The spinless Salpeter equation for a particle of mass 1 in the Deutsch potential

In the continuum in three dimensions (ħ = c = 1), H = √(p² + 1) + V(r), with V = −0.4(1 − e^(−0.2r))/r. Bound the lowest level E for ℓ = 0, 1 and 3. Gaps are relative to the binding energy below 1.

Bounds are rounded outwards (lower ones down, upper ones up); those from the best φ have an extra margin of 10⁻⁸. Gaps and other percentages come from the printed numbers.

Two local substitutes for the root give lower bounds. One is Herbst's inequality, which in the sector ℓ is |p| ≥ C/r with C = 2Γ(ℓ/2 + 1)²/Γ(ℓ/2 + ½)². It's applied after √(p² + 1) ≥ s|p| + √(1 − s²) for any s in [0, 1]. The other uses that the square root is operator monotone: for any φ(r), 1 + p² ≥ M = 1 + φ′ + (2ℓ + 2)φ/r − φ², so H ≥ V + √M if M ≥ 0. From above, the root lies below each tangent (1 + p² + μ²)/(2μ), which gives a Schrödinger operator, and Ritz's method can take it exactly in momentum space. All bounds are proved in interval arithmetic. Brackets show the gap to the best bound on the other side.

For ℓ = 0, where the binding energy is about 0.0280 (uncertified):
- With C = 2/π and s = 0.15, V + 0.15C/r ≥ −0.03155, with its minimum at r ≈ 4.7, and the mass adds about 0.98869, so E ≥ 0.9571 (53%).
- φ = 0.238r/(5 + r) gives M = 1 + 0.714/(5 + r) − 0.238r/(5 + r)² − 0.056644r²/(5 + r)² and E ≥ 0.97113 (3.0%), tightest at r ≈ 7.8.
- φ = 0.14r/(5 + r) + 0.0909r/√(100 + r²) gives M = 1 + 0.42/(5 + r) + 0.2727/√(100 + r²) − 0.14r/(5 + r)² − 0.0196r²/(5 + r)² − 0.025452r²/((5 + r)√(100 + r²)) − 0.00826281r²/(100 + r²) − 0.0909r²/(100 + r²)^(3/2) and E ≥ 0.971895 (0.24%), tightest at r ≈ 9.8.
- The best φ solves a Klein–Gordon problem: a validated node count shows 1 + p² ≥ max(0.9719623 − V, 0)², so E ≥ 0.9719623 (0.0043%).
- The nonrelativistic tangent μ = 1 adds 1 to the level of p²/2 + V, at most −0.02791276, so E ≤ 0.9720873 (0.45%).
- The tangent μ = 1.011 adds about 1.00005984 to the level of p²/2.022 + V, at most −0.02803161, so E ≤ 0.9720283 (0.24%).
- The radial function e^(−0.15r) has ⟨V⟩ = −24/625 ≈ −0.03840000 and ⟨p²⟩ = 0.0225, so Jensen's inequality would put its kinetic term below 1.01118743. Its momentum density, ∝ p²/(p² + 0.0225)⁴, gives about 1.01101623, so E ≤ 0.9726163 (2.3%).
- Polynomials of 4, 6 and 8 terms times e^(−0.3r) give E ≤ 0.971965018, 0.971963491 and 0.971963491 (1.6 s).
So 0.9719623 ≤ E ≤ 0.971963491, a gap of 0.0043%. The last Ritz step gained under 0.1% of that.

For ℓ = 1, where the binding energy is about 0.0152 (uncertified):
- With C = π/2 and s = 0.16, V + 0.16C/r ≥ −0.0095, with its minimum at r ≈ 11, and the mass adds about 0.98712, so E ≥ 0.9776 (47%).
- φ = 0.17r/(2 + r) gives M = 1 + 0.85/(2 + r) − 0.17r/(2 + r)² − 0.0289r²/(2 + r)² and E ≥ 0.98395 (5.5%), tightest at r ≈ 15.
- φ = 0.04r/(2 + r) + 0.128r/√(100 + r²) gives M = 1 + 0.2/(2 + r) + 0.64/√(100 + r²) − 0.04r/(2 + r)² − 0.0016r²/(2 + r)² − 0.01024r²/((2 + r)√(100 + r²)) − 0.016384r²/(100 + r²) − 0.128r²/(100 + r²)^(3/2) and E ≥ 0.984687 (0.62%), tightest at r ≈ 3.5 and 16.
- The best φ gives E ≥ 0.98478148 (0.0023%).
- The nonrelativistic tangent μ = 1 adds 1 to the level of p²/2 + V, at most −0.015132160, so E ≤ 0.98486784 (0.57%).
- The tangent μ = 1.01 adds about 1.000049505 to the level of p²/2.02 + V, at most −0.015230560, so E ≤ 0.98481895 (0.25%).
- The radial function r e^(−0.14r) has ⟨V⟩ = −25669/1036800 ≈ −0.024757909 and ⟨p²⟩ = 0.0196, so Jensen's inequality would put its kinetic term below 1.009752445. Its momentum density, ∝ p⁴/(p² + 0.0196)⁶, gives about 1.009694527, so E ≤ 0.98493662 (1.0%).
- Polynomials of 4, 6 and 8 terms times r e^(−0.2r) give E ≤ 0.984781970, 0.984781843 and 0.984781833 (1.3 s).
So 0.98478148 ≤ E ≤ 0.984781833, a gap of 0.0023%. The last Ritz step gained 2.8% of that.

For ℓ = 3, where the binding energy is about 0.00498 (uncertified):
- With C = 9π/8 and s = 0.12, V + 0.12C/r ≥ 0, with its minimum at r → ∞, and the mass adds about 0.992774, so E ≥ 0.99277 (45%).
- φ = 0.09993r/√(25 + r²) gives M = 1 + 0.89937/√(25 + r²) − 0.0099860049r²/(25 + r²) − 0.09993r²/(25 + r²)^(3/2) and E ≥ 0.994993 (0.50%), tightest at r ≈ 28 and ∞.
- φ = 0.098r/√(25 + r²) + 0.216r/(2500 + r²) gives M = 1 + 0.882/√(25 + r²) − 0.009604r²/(25 + r²) − 0.098r²/(25 + r²)^(3/2) + 1.944/(2500 + r²) − 0.042336r²/((2500 + r²)√(25 + r²)) − 0.478656r²/(2500 + r²)² and E ≥ 0.995006 (0.24%), tightest at r ≈ 27 and 67.
- The best φ gives E ≥ 0.995018112 (0.00052%).
- The nonrelativistic tangent μ = 1 adds 1 to the level of p²/2 + V, at most −0.0049639300, so E ≤ 0.995036070 (0.36%).
- The tangent μ = 1.0049 adds about 1.0000119465 to the level of p²/2.0098 + V, at most −0.0049875690, so E ≤ 0.995024378 (0.13%).
- The radial function r³ e^(−0.099r) has ⟨V⟩ ≈ −0.0098628557 and ⟨p²⟩ = 0.009801, so Jensen's inequality would put its kinetic term below 1.0048885511. Its momentum density, ∝ p⁸/(p² + 0.009801)¹⁰, gives about 1.0048818648, so E ≤ 0.995019010 (0.018%).
- Polynomials of 4, 6 and 8 terms times r³ e^(−0.15r) give E ≤ 0.995023640, 0.995018210 and 0.995018138 (1.4 s).
So 0.995018112 ≤ E ≤ 0.995018138, a gap of 0.00052%.

The step from ℓ = 0 to ℓ = 1 is therefore between 0.0128179 and 0.0128196.